Boundary terms in a cluster bound for the Hubbard model on the distorted diamond chain at n = 1

Spin-½ electrons move on an infinite one-dimensional lattice with sites A, B and C in each cell. Each cell's bonds, with the far end's cell offset in brackets, are of two types:
  α (strong sides): A–B, C–A(1), with t = 1
  β (weak sides): A–C, B–A(1), with t = 0.7
Coordination numbers are 4 for A, and 2 for B and C.

  H = −Σ_bonds t T_ij + Σ_sites (U/2) q_i²,

with T_ij = Σ_σ (c†_iσ c_jσ + h.c.) and q_i = n_i − 1. Here U = 4. There is n = 1 electron per site, and e is the ground-state energy per site.

Take the cluster A0 B0 C0 A1 B1, with sites numbered 1 to 5 in that order. Sites are named by position, so B1 is site B of cell 1. Which equalities between the means of equivalent operators raise its lower bound on e most, once the weights of H's own terms are optimized?

Bounds are rounded outwards (lower ones down, upper ones up). Gaps and percentages come from the printed numbers.

Averaging a ground state over the lattice's symmetries keeps its energy and gives equivalent terms equal means. The equivalent sites are B ~ C. So if a cluster operator h has the same total coefficient, for each type of term, as one cell of H, then 3e = ⟨h⟩, which is at least the lowest level λ of h over all sectors of particle number and Sᶻ. Particle–hole symmetry makes a chemical potential unnecessary. A cluster's means refer to the lowest state of h, or to a mixture if there are several. The cluster has the bonds α 12 34 45, β 13 24. Equal weights give
  h = −(2/3)(T_12 + T_34 + T_45) − 0.7(T_13 + T_24) + (q_1² + q_4²) + (4/3)(q_2² + q_3² + q_5²),
and e ≥ −0.6497. The largest sector has 100 states. Some of the means that should agree are (uncertified)
  q_1² 0.219, q_4² 0.251;
  q_2² 0.168, q_3² 0.175, q_5² 0.158;
  T_12 0.912, T_34 0.614, T_45 1.282;
  T_13 1.044, T_24 0.694.
The optimized weights round to
  h = −0.56 T_12 − 1.01 T_34 − 0.43 T_45 − 0.56 T_13 − 0.84 T_24 + 0.15 q_1² + 1.85 q_4² + 1.69 q_2² + 2.03 q_3² + 0.28 q_5².
With 0, 1, 2, … electrons the lowest levels are about 6.00, 2.68, 0.08, −1.11, −1.51, −1.789, −1.51, −1.11, 0.08, 2.68, 6.00. The proved minimum gives e ≥ −1.7891/3 ≥ −0.5964.

Upper bounds come from trial states. Uncorrelated sites, filled at random so as to minimize just the on-site terms, have energy 0. A Hartree–Fock state (local spins up to 0.43, a net spin of 0.17 per site) gives e ≤ −0.4403. Matrix-product states of bond dimension 16 and 40 give e ≤ −0.4987 and −0.4993, the last with Sᶻ = 1/2 per cell. A gap is the distance from a lower bound to −0.4993, relative to the energy 0.4993 gained over the uncorrelated sites.

If operators F and G are equivalent in the lattice, a multiple of F − G may be added to h, and the best one forces ⟨F⟩ = ⟨G⟩. We write S_i for the spin at i, P_ij = c†_i↑ c†_i↓ c_j↓ c_j↑ + h.c., Y_ij = Σ_σ (c†_iσ c_jσ + h.c.)(n_i,−σ − n_j,−σ)² and S_ij = ½ c†_i σ c_j + h.c. (σ being the Pauli matrices). For the five types of operator whose means disagree most, among simple ones on up to three orbitals, imposing just the most violated relation gives
  Y_12 − Y_45, with mean 0.082: e ≥ −0.5885;
  S_1·S_23 − S_4·S_23, with mean 0.080: e ≥ −0.5938;
  S_4·S_5 − S_1·S_2, with mean 0.049: e ≥ −0.5952;
  Y_13 − Y_24, with mean 0.040: e ≥ −0.5952;
  S_2·S_4 − S_1·S_3, with mean 0.036: e ≥ −0.5955.
Each step below makes such trials and keeps the best, reoptimizing all coefficients. An arrow is a translation, and ~ another symmetry.
step | F | G | their sites | ⟨F⟩, ⟨G⟩ before | both after | lower bound | its rise as a share of the starting gap
1 | Y_12 | Y_45 | A0 B0 → A1 B1 | 0.876, 0.794 | 0.811 | −0.5885 | 8.1%
2 | Y_34 | Y_12 | C0 A1 ~ A0 B0 | 0.838, 0.811 | 0.830 | −0.5868 | 1.8%
3 | S_1·S_23 | S_4·S_23 | A0 B0 C0 ~ A1 B0 C0 | −0.033, −0.088 | −0.073 | −0.5849 | 2.0%
4 | q_5² S_3·S_4 | q_3² S_4·S_5 | B1 C0 A1 ~ C0 A1 B1 | −0.038, −0.045 | −0.043 | −0.5843 | 0.6%
5 | q_1² S_2·S_4 | q_4² S_1·S_3 | A0 B0 A1 ~ A1 A0 C0 | −0.016, −0.031 | −0.026 | −0.5834 | 0.9%
6 | S_1·S_3 | S_2·S_4 | A0 C0 ~ B0 A1 | −0.196, −0.215 | −0.207 | −0.5831 | 0.3%
7 | P_34 | P_45 | C0 A1 ~ A1 B1 | 0.085, 0.078 | 0.082 | −0.5827 | 0.4%
8 | Y_24 | Y_13 | B0 A1 ~ A0 C0 | 0.586, 0.578 | 0.582 | −0.5825 | 0.2%
9 | q_5² T_34 | q_3² T_45 | B1 C0 A1 ~ C0 A1 B1 | 0.175, 0.167 | 0.171 | −0.5824 | 0.1%
10 | S_3·S_14 | S_2·S_14 | C0 A0 A1 ~ B0 A0 A1 | −0.117, −0.125 | −0.117 | −0.5823 | 0.1%
11 | q_4² T_13 | q_1² T_24 | A1 A0 C0 ~ A0 B0 A1 | 0.144, 0.140 | 0.143 | −0.5823 | 0%

At step 2 the largest mismatch, 0.043 between S_3·S_14 and S_2·S_14, would have gained 0.0010, against 0.0017 for the one kept.

Optimizing the weights of H's terms imposes 6 relations and gives −0.5964. Whole families, with X_ij = Σ_σ (c†_iσ c_jσ + h.c.)(n_i,−σ − ½) and R_kij = c†_k↑ c†_k↓ (c_i↓ c_j↑ + c_j↓ c_i↑) + h.c., add to that:
family | more relations | lower bound | share of that gap closed
+ Y_ij | 3 | −0.5858 | 11%
+ q_i² q_j² | 3 | −0.5924 | 4.1%
+ P_ij | 3 | −0.5930 | 3.5%
+ q_k² S_i·S_j | 7 | −0.5932 | 3.3%
+ q_i q_j | 3 | −0.5933 | 3.2%
+ S_k·S_ij | 2 | −0.5938 | 2.7%
+ S_i·S_j | 3 | −0.5940 | 2.5%
+ q_k² T_ij | 5 | −0.5943 | 2.2%
+ X_ij | 3 | −0.5945 | 2.0%
+ R_kij | 2 | −0.5952 | 1.2%
+ q_k T_ij | 2 | −0.5953 | 1.1%
+ the families on up to two orbitals together | 18 | −0.5833 | 13%
+ the families on up to three orbitals together | 36 | −0.5818 | 15%
The first eight families' largest mismatches at the optimized weights are Y_12 0.876 against Y_45 0.794; q_1² q_2² 0.101 against q_4² q_5² 0.089; P_12 0.091 against P_45 0.080; q_1² S_2·S_4 −0.034 against q_4² S_1·S_3 −0.046; q_4 q_5 −0.080 against q_1 q_2 −0.091; S_1·S_23 0.030 against S_4·S_23 −0.050; S_4·S_5 −0.308 against S_1·S_2 −0.357; q_3² T_24 0.052 against q_2² T_13 0.033.
The last row took 1 s from a warm start, and the eleven chosen relations reach 97% of its gain over their starting point.

The gap 0.0825 of the best bound splits among the terms of H by the difference of their uncertified means:
term | coefficient per site | mean in the bound | in the best trial state | part of the gap
q_i² on A | 2/3 | 0.2338 | 0.2272 | −0.004
q_i² on B and C | 4/3 | 0.1651 | 0.1320 | −0.044
T_ij on α bonds | −2/3 | 0.9451 | 0.9366 | 0.006
T_ij on β bonds | −7/15 | 0.7021 | 0.4339 | 0.125

Result: −0.5818 ≤ e ≤ −0.4993, a gap of 17%. The lower bound comes from adding the families on up to three orbitals together, by a separate certificate that is not shown. The best mean-field energy found, −0.4403, is too high by 0.0590 to 0.1415.